The Neumann gap of a polyomino of 25 squares

· A B · · · ·
· C D E · · ·
· F G H · I ·
J K L M N O P
Q R S T U V ·
· · · W X Y ·

With ∂ψ/∂n = 0 on the boundary of these 25 unit squares, the continuum −∇² has λ₁ = 0. Bound λ₂. Where is its eigenfunction steepest?

Bounds are rounded outwards (lower ones down, upper ones up). Widths come from the printed bounds.

Let m be the mean of ψ on a square. Over adjacent pairs, Σ(m − m′)² ≤ ∫|∇ψ|², and the variance within the squares is at most ∫|∇ψ|²/π². Adding the variances between and within them gives 1/λ₂ ≤ 1/a + 1/π², where a is the gap of the squares' graph Laplacian.

Dropping AC, CF, DG, FK, GL, QR, RS, ST, TU, UV, WX and XY leaves a tree. Join every pair of squares by its path. By Cauchy–Schwarz, 25/a is at most the largest total length of the paths through one link.

link | smaller side | sizes | each side's summed distances to it | total length
HM | ABCDEFGH | 8, 17 | 16, 39 | 8×17 + 17×16 + 8×39 = 720
MN | INOPUVXY | 8, 17 | 13, 42 | 8×17 + 17×13 + 8×42 = 693
LM | JKLQRS | 6, 19 | 9, 48 | 6×19 + 19×9 + 6×48 = 573
EH | ABCDE | 5, 20 | 8, 59 | 5×20 + 20×8 + 5×59 = 555
NO | IOPVY | 5, 20 | 5, 62 | 5×20 + 20×5 + 5×62 = 510
DE | ABCD | 4, 21 | 4, 79 | 4×21 + 21×4 + 4×79 = 484
KL | JKQR | 4, 21 | 4, 68 | 4×21 + 21×4 + 4×68 = 440
BD | AB | 2, 23 | 1, 101 | 2×23 + 23×1 + 2×101 = 271
JK | JQ | 2, 23 | 1, 90 | 2×23 + 23×1 + 2×90 = 249
OV | VY | 2, 23 | 1, 84 | 2×23 + 23×1 + 2×84 = 237
GH | FG | 2, 23 | 1, 69 | 2×23 + 23×1 + 2×69 = 207
NU | UX | 2, 23 | 1, 69 | 2×23 + 23×1 + 2×69 = 207
MT | TW | 2, 23 | 1, 60 | 2×23 + 23×1 + 2×60 = 189
AB | A | 1, 24 | 0, 124 | 24 + 124 = 148
JQ | Q | 1, 24 | 0, 113 | 24 + 113 = 137
VY | Y | 1, 24 | 0, 107 | 24 + 107 = 131
CD | C | 1, 24 | 0, 103 | 24 + 103 = 127
FG | F | 1, 24 | 0, 92 | 24 + 92 = 116
KR | R | 1, 24 | 0, 92 | 24 + 92 = 116
UX | X | 1, 24 | 0, 92 | 24 + 92 = 116
IO | I | 1, 24 | 0, 86 | 24 + 86 = 110
OP | P | 1, 24 | 0, 86 | 24 + 86 = 110
TW | W | 1, 24 | 0, 83 | 24 + 83 = 107
LS | S | 1, 24 | 0, 75 | 24 + 75 = 99

So a ≥ 5/144 and λ₂ ≥ 0.0346. The full Laplacian has the diagonal (2, 2, 3, 4, 2, 3, 4, 3, 1, 2, 4, 4, 4, 3, 4, 1, 2, 3, 3, 4, 4, 3, 2, 3, 2). With 0.152 taken off it, the pivots are 1.85, 1.31, 2.08, 2.12, 1.38, 2.08, 2.23, 1.08, 0.848, 1.85, 2.31, 1.78, 0.554, 1.04, 1.71, 0.263, −2.27, 16.1, 4.56, 3.96, 3.13, 1.40, 1.57, 1.62, 0.0047. Only Q's is negative, so a > 0.152 and λ₂ ≥ 0.149. From above, try a bilinear ψ with these corner values:

  · −18 −17 −17   ·   ·   ·   ·
  · −17 −16 −14 −12   ·   ·   ·
  · −14 −13 −10  −9  21  20   ·
−11 −11  −9  −5   2  17  20  22
−11 −10  −6   0   8  15  19  22
−11  −9  −5   5  11  15  17   ·
  ·   ·   ·  10  12  15  17   ·

Summed from A to Y, ∫|∇ψ|² = (12 + 34 + 60 + 112 + 88 + 88 + 196 + 516 + 46 + 4 + 82 + 250 + 520 + 814 + 88 + 40 + 16 + 102 + 454 + 394 + 204 + 64 + 166 + 76 + 24)/6 = 2225/3, ∫ψ² = (10410 + 9232 + 8130 + 6376 + 4600 + 5014 + 3178 + 1338 + 13708 + 4162 + 2956 + 1024 + 316 + 4360 + 11386 + 15520 + 3790 + 2076 + 304 + 1492 + 5502 + 9832 + 3328 + 6358 + 9228)/36 = 35905/9 and ∫ψ = 1/4. Without its mean, ψ gives λ₂ ≤ 0.186. On triangles of diameter h, Crouzeix–Raviart elements with Liu's correction, and conforming linear ones, give these lower and upper bounds:

h | edges | lower | upper | width/upper | time
1 | 164 | 0.159 | 0.188 | 15% | 9 ms
1/2 | 628 | 0.167 | 0.179 | 6.7% | 20 ms
1/4 | 2456 | 0.1706 | 0.1749 | 2.5% | 50 ms
1/8 | 9712 | 0.1718 | 0.1736 | 1.0% | 0.4 s (also bounding λ₃ to λ₆)

As the last mesh also gives λ₃ ≥ 0.390, the level is simple. An accurate trial state spends these percentages of its kinetic energy in each square, uncertified:

 · <1  1  ·  ·  ·  ·
 ·  1  3  2  ·  ·  ·
 ·  2  5 10  ·  1  ·
<1  2  6 14 15  4  1
<1  2  8 10  5  2  ·
 ·  ·  ·  3  2  1  ·

H, M and N take 39% of it, on 12% of the area.